Squares of spin sums for a Heisenberg magnet on a graph of six sites and nine bonds

Site i has spin sᵢ and spin vector Sᵢ (ħ = 1). Enclose the lowest eigenvalue E₀ of
  (a) H = S₁·S₂ + 2S₁·S₃ + S₂·S₃ + 2S₂·S₄ + 2S₂·S₅ + S₂·S₆ + S₃·S₄ + S₃·S₅ + 2S₃·S₆, with all spins 3/2
  (b) H = S₁·S₂ + S₁·S₃ + S₂·S₃ + S₂·S₄ + S₂·S₅ + S₂·S₆ + S₃·S₄ + S₃·S₅ + S₃·S₆, with all spins 5/2

(a) Each Sᵢ² is a number, so any diagonal may be added to the matrix of couplings. The diagonal (3, 5, 5, 3, 3, 3) makes it positive semidefinite:
  2H + 3S₁² + 5S₂² + 5S₃² + 3S₄² + 3S₅² + 3S₆² = (1/3)(3S₁ + S₂ + 2S₃)² + (1/3)(2S₂ + S₃ + 3S₄)² + (1/3)(2S₂ + S₃ + 3S₅)² + (1/2)(2S₂ − S₃ + S₆)² + (5/2)(S₃ + S₆)².
So E₀ ≥ −[3·(15/4) + 5·(15/4) + 5·(15/4) + 3·(15/4) + 3·(15/4) + 3·(15/4)]/2 = −165/4 = −41.25.

For an upper bound, take coherent spins in a plane, with sites 1 to 6 at 0°, 180°, 180°, 0°, 0°, 0°. Each bond gives its coupling times sᵢsⱼ times a cosine. Leaving out any zeros, ⟨H⟩ = (9/4)·(−1) + (9/2)·(−1) + 9/4 + (9/2)·(−1) + (9/2)·(−1) + (9/4)·(−1) + (9/4)·(−1) + (9/4)·(−1) + (9/2)·(−1) = −99/4 = −24.75. For classical vectors of lengths sᵢ the same identity gives H ≥ −99/4, so this is a classical ground state.

To do better, take the state with
  S₁ + S₄ + S₅ + S₆ (spin 6) and S₂ + S₃ (spin 3) coupled to spin 3 up, with scalar product −21 and ⟨S₁ᶻ⟩ = ⟨S₄ᶻ⟩ = ⟨S₅ᶻ⟩ = ⟨S₆ᶻ⟩ = 21/16, ⟨S₂ᶻ⟩ = ⟨S₃ᶻ⟩ = −9/8
In a group of sites at its largest spin p, Sᵢ acts as sᵢ/p times the group's spin, and an inner bond gives sᵢsⱼ. The moments follow from a rule: if spins p and q are coupled to total spin S with Sᶻ = S, the first has the mean z component [S(S+1) + p(p+1) − q(q+1)]/(2S + 2). This gives ⟨H⟩ = −21/8 + 2·(−21/8) + 9/4 + 2·(−21/8) + 2·(−21/8) − 21/8 − 21/8 − 21/8 + 2·(−21/8) = −117/4 = −29.25.

Hence −41.25 ≤ E₀ ≤ −29.25, a gap of 41% of the trial energy's depth below the spectrum's mean (at 0). Numerically (uncertified) E₀ ≈ −29.7741, so the lower bound has 96% of the slack.

(b) The diagonal (2, 3, 3, 2, 2, 2) makes the couplings positive semidefinite:
  2H + 2S₁² + 3S₂² + 3S₃² + 2S₄² + 2S₅² + 2S₆² = (1/2)(2S₁ + S₂ + S₃)² + (1/2)(S₂ + S₃ + 2S₄)² + (1/2)(2S₂ + S₅ + S₆)² + (1/2)(2S₃ + S₅ + S₆)² + (S₅ − S₆)².
So E₀ ≥ −[2·(35/4) + 3·(35/4) + 3·(35/4) + 2·(35/4) + 2·(35/4) + 2·(35/4)]/2 = −245/4 = −61.25. Not every square can vanish:
  (2S₁ + S₂ + S₃)² ≥ 5. With A = S₁ and B = S₂ + S₃ it equals 2(A + B)² + 2A² − B², which is least when A + B, A and B have the spins 3/2, 5/2 and 4.
  (S₂ + S₃ + 2S₄)² ≥ 5. With A = S₂ + S₃ and B = S₄ it equals 2(A + B)² − A² + 2B², which is least when the spins are 3/2, 4 and 5/2.
  (2S₂ + S₅ + S₆)² ≥ 5. With A = S₂ and B = S₅ + S₆ it equals 2(A + B)² + 2A² − B², which is least when the spins are 3/2, 5/2 and 4.
  (2S₃ + S₅ + S₆)² ≥ 5. With A = S₃ and B = S₅ + S₆ it equals 2(A + B)² + 2A² − B², which is least when the spins are 3/2, 5/2 and 4.
  (S₅ − S₆)² ≥ 5. With A = S₅ and B = S₆ it equals −(A + B)² + 2A² + 2B², which is least when the spins are 5, 5/2 and 5/2.
This adds [(1/2)·5 + (1/2)·5 + (1/2)·5 + (1/2)·5 + 5]/2, and E₀ ≥ −215/4 = −53.75.

For an upper bound, take coherent spins in a plane, with sites 1 to 6 at 0°, 180°, 180°, 0°, 0°, 0°. Then ⟨H⟩ = (25/4)·(−1) + (25/4)·(−1) + 25/4 + (25/4)·(−1) + (25/4)·(−1) + (25/4)·(−1) + (25/4)·(−1) + (25/4)·(−1) + (25/4)·(−1) = −175/4 = −43.75. For classical vectors the same identity gives H ≥ −175/4, so this is a classical ground state.

To do better, take the state with
  S₁ + S₄ + S₅ + S₆ (spin 10) and S₂ + S₃ (spin 5) coupled to spin 5 up, with scalar product −55 and ⟨S₁ᶻ⟩ = ⟨S₄ᶻ⟩ = ⟨S₅ᶻ⟩ = ⟨S₆ᶻ⟩ = 55/24, ⟨S₂ᶻ⟩ = ⟨S₃ᶻ⟩ = −25/12
This gives ⟨H⟩ = −55/8 − 55/8 + 25/4 − 55/8 − 55/8 − 55/8 − 55/8 − 55/8 − 55/8 = −195/4 = −48.75.

Hence −53.75 ≤ E₀ ≤ −48.75, a gap of 10% of the trial energy's depth below the spectrum's mean (at 0).